A rational local energy for a linear rotor in an axial field

(a) A linear rotor has H = L² + V with V = −cos²θ, in units of its rotational constant. E₀ is its lowest energy. Bound E₀ by Barta's inequality, with a polynomial factor in the positive function, and by a trial state.
(b) As in (a), with V = −6 cos²θ.
(c) As in (a), with V = −10 cos²θ.

Bounds are rounded outwards (lower ones down, upper ones up). Gaps and percentages come from the rounded numbers as printed.

(a) The ground state has no node, so work among functions of θ alone. Here ∇²ψ = ψ″ + ψ′ cot θ, with weight sin θ. With c = cos θ ∈ [−1, 1], V = −c².

If ψ > 0 and U = Hψ/ψ, the energy of any gψ is ∫ψ²(g′² + Ug²) with the same weight, so E₀ ≥ inf U.

Take ψ = 1 + 3c²/16. Then
  ψ′ = −(3c/8) sin θ
  ∇²ψ = 3/8 − 9c²/8
  U = (−3c⁴/16 + c²/8 − 3/8)/(1 + 3c²/16)
  (3c² + 16)(U + 3/8) = 25c²/8 − 3c⁴ = c²(25/8 − 3c²) ≥ 0
so E₀ ≥ −3/8 = −0.375.

Take ψ = 1 + 7c²/40 + 9c⁴/1000. Then
  ψ′ = (−9c³/250 − 7c/20) sin θ
  ∇²ψ = −9c⁴/50 − 471c²/500 + 7/20
  U = (−9c⁶/1000 + c⁴/200 − 29c²/500 − 7/20)/(1 + 7c²/40 + 9c⁴/1000)
  (9c⁴ + 175c² + 1000)(U + 7/20) = −9c⁶ + 163c⁴/20 + 13c²/4 = c²(1 − c²)(9c² + 17/20) + 12c²/5 ≥ 0
so E₀ ≥ −7/20 = −0.35.

Upper bound. The mean energy of any trial state is at least E₀. Take ψ = 1 + 3c²/16, so that ψ′ = −(3c/8) sin θ. Averaging over the normalized measure, ⟨cⁿ⁺²⟩/⟨cⁿ⟩ = (n + 1)/(n + 3) and odd moments vanish, so ⟨c²⟩ = 1/3, ⟨c⁴⟩ = 1/5 and ⟨c⁶⟩ = 1/7. Then
  norm = ⟨9c⁴/256 + 3c²/8 + 1⟩ = 9/1280 + 1/8 + 1 = 1449/1280
  kinetic = ⟨−9c⁴/64 + 9c²/64⟩ = −9/320 + 3/64 = 3/160
  potential = ⟨−9c⁶/256 − 3c⁴/8 − c²⟩ = −9/1792 − 3/40 − 1/3 = −11111/26880
and E₀ ≤ (3/160 − 11111/26880)/(1449/1280) < −0.34858.

So −0.35000 ≤ E₀ ≤ −0.34858, a gap of 0.22% of the zero-point energy (0.651). Numerically (uncertified) E₀ ≈ −0.348602. On the same scale the lower bounds −0.37500 and −0.35000 miss it by 4.1% and 0.21%, and the upper by 0.0034%.

(b) With c = cos θ ∈ [−1, 1], V = −6c².

Take ψ = 1 + 3c²/2. Then
  ψ′ = −3c sin θ
  ∇²ψ = 3 − 9c²
  U = (−9c⁴ + 3c² − 3)/(1 + 3c²/2)
  (3c² + 2)(U + 18/5) = −18c⁴ + 84c²/5 + 6/5 = (1 − c²)(18c² + 6/5) ≥ 0
so E₀ ≥ −18/5 = −3.6.

Take ψ = 1 + 19c²/15 + 8c⁴/15. Then
  ψ′ = (−32c³/15 − 38c/15) sin θ
  ∇²ψ = −32c⁴/3 − 6c²/5 + 38/15
  U = (−16c⁶/5 + 46c⁴/15 − 24c²/5 − 38/15)/(1 + 19c²/15 + 8c⁴/15)
  (8c⁴ + 19c² + 15)(U + 8/3) = −48c⁶ + 202c⁴/3 − 64c²/3 + 2 = (1 − c²)[48(c² − 29/144)² + 23/432] ≥ 0
so E₀ ≥ −8/3 > −2.66667.

Upper bound. Take ψ = 1 + 2c², so that ψ′ = −4c sin θ. Averaging over the normalized measure, ⟨cⁿ⁺²⟩/⟨cⁿ⟩ = (n + 1)/(n + 3) and odd moments vanish, so ⟨c²⟩ = 1/3, ⟨c⁴⟩ = 1/5 and ⟨c⁶⟩ = 1/7. Then
  norm = ⟨4c⁴ + 4c² + 1⟩ = 4/5 + 4/3 + 1 = 47/15
  kinetic = ⟨−16c⁴ + 16c²⟩ = −16/5 + 16/3 = 32/15
  potential = ⟨−24c⁶ − 24c⁴ − 6c²⟩ = −24/7 − 24/5 − 2 = −358/35
and E₀ ≤ (32/15 − 358/35)/(47/15) = −850/329 < −2.58358.

A more flexible state does better. Take ψ = 1 + 6c²/5 + 3c⁴/5, so that ψ′ = (−12c³/5 − 12c/5) sin θ. With ⟨c⁸⟩ = 1/9 and ⟨c¹⁰⟩ = 1/11 as well,
  norm = ⟨9c⁸/25 + 36c⁶/25 + 66c⁴/25 + 12c²/5 + 1⟩ = 1/25 + 36/175 + 66/125 + 4/5 + 1 = 2252/875
  kinetic = ⟨−144c⁸/25 − 144c⁶/25 + 144c⁴/25 + 144c²/25⟩ = −16/25 − 144/175 + 144/125 + 48/25 = 1408/875
  potential = ⟨−54c¹⁰/25 − 216c⁸/25 − 396c⁶/25 − 72c⁴/5 − 6c²⟩ = −54/275 − 24/25 − 396/175 − 72/25 − 2 = −15976/1925
and E₀ ≤ (1408/875 − 15976/1925)/(2252/875) = −16098/6193 < −2.59938.

So −2.66667 ≤ E₀ ≤ −2.59938, a gap of 2.0% of the zero-point energy (3.40). Numerically (uncertified) E₀ ≈ −2.599669. On the same scale the lower bounds −3.60000 and −2.66667 miss it by 29% and 2.0%, and the upper bounds −2.58358 and −2.59938 by 0.47% and 0.0085%.

(c) With c = cos θ ∈ [−1, 1], V = −10c².

Take ψ = 1 + 3c². Then
  ψ′ = −6c sin θ
  ∇²ψ = 6 − 18c²
  U = (−30c⁴ + 8c² − 6)/(1 + 3c²)
  (3c² + 1)(U + 7) = −30c⁴ + 29c² + 1 = (1 − c²)(30c² + 1) ≥ 0
so E₀ ≥ −7.

Take ψ = 1 + 2c² + 2c⁴. Then
  ψ′ = (−8c³ − 4c) sin θ
  ∇²ψ = −40c⁴ + 12c² + 4
  U = (−20c⁶ + 20c⁴ − 22c² − 4)/(1 + 2c² + 2c⁴)
  (2c⁴ + 2c² + 1)(U + 37/7) = −20c⁶ + 214c⁴/7 − 80c²/7 + 9/7 = (c² − 1/4)²(144/7 − 20c²) + 3c²/28 ≥ 0
so E₀ ≥ −37/7 > −5.2858.

Upper bound, from the last function. Averaging over the normalized measure, ⟨cⁿ⁺²⟩/⟨cⁿ⟩ = (n + 1)/(n + 3) and odd moments vanish, so ⟨c²⟩ = 1/3, ⟨c⁴⟩ = 1/5, ⟨c⁶⟩ = 1/7, ⟨c⁸⟩ = 1/9 and ⟨c¹⁰⟩ = 1/11. Then
  norm = ⟨4c⁸ + 8c⁶ + 8c⁴ + 4c² + 1⟩ = 4/9 + 8/7 + 8/5 + 4/3 + 1 = 1739/315
  kinetic = ⟨−64c⁸ + 48c⁴ + 16c²⟩ = −64/9 + 48/5 + 16/3 = 352/45
  potential = ⟨−40c¹⁰ − 80c⁸ − 80c⁶ − 40c⁴ − 10c²⟩ = −40/11 − 80/9 − 80/7 − 8 − 10/3 = −24454/693
and E₀ ≤ (352/45 − 24454/693)/(1739/315) < −4.9749.

So −5.2858 ≤ E₀ ≤ −4.9749, a gap of 6.2% of the zero-point energy (5.02). Numerically (uncertified) E₀ ≈ −4.97690. On the same scale the lower bounds −7.0000 and −5.2858 miss it by 40% and 6.2%, and the upper by 0.040%.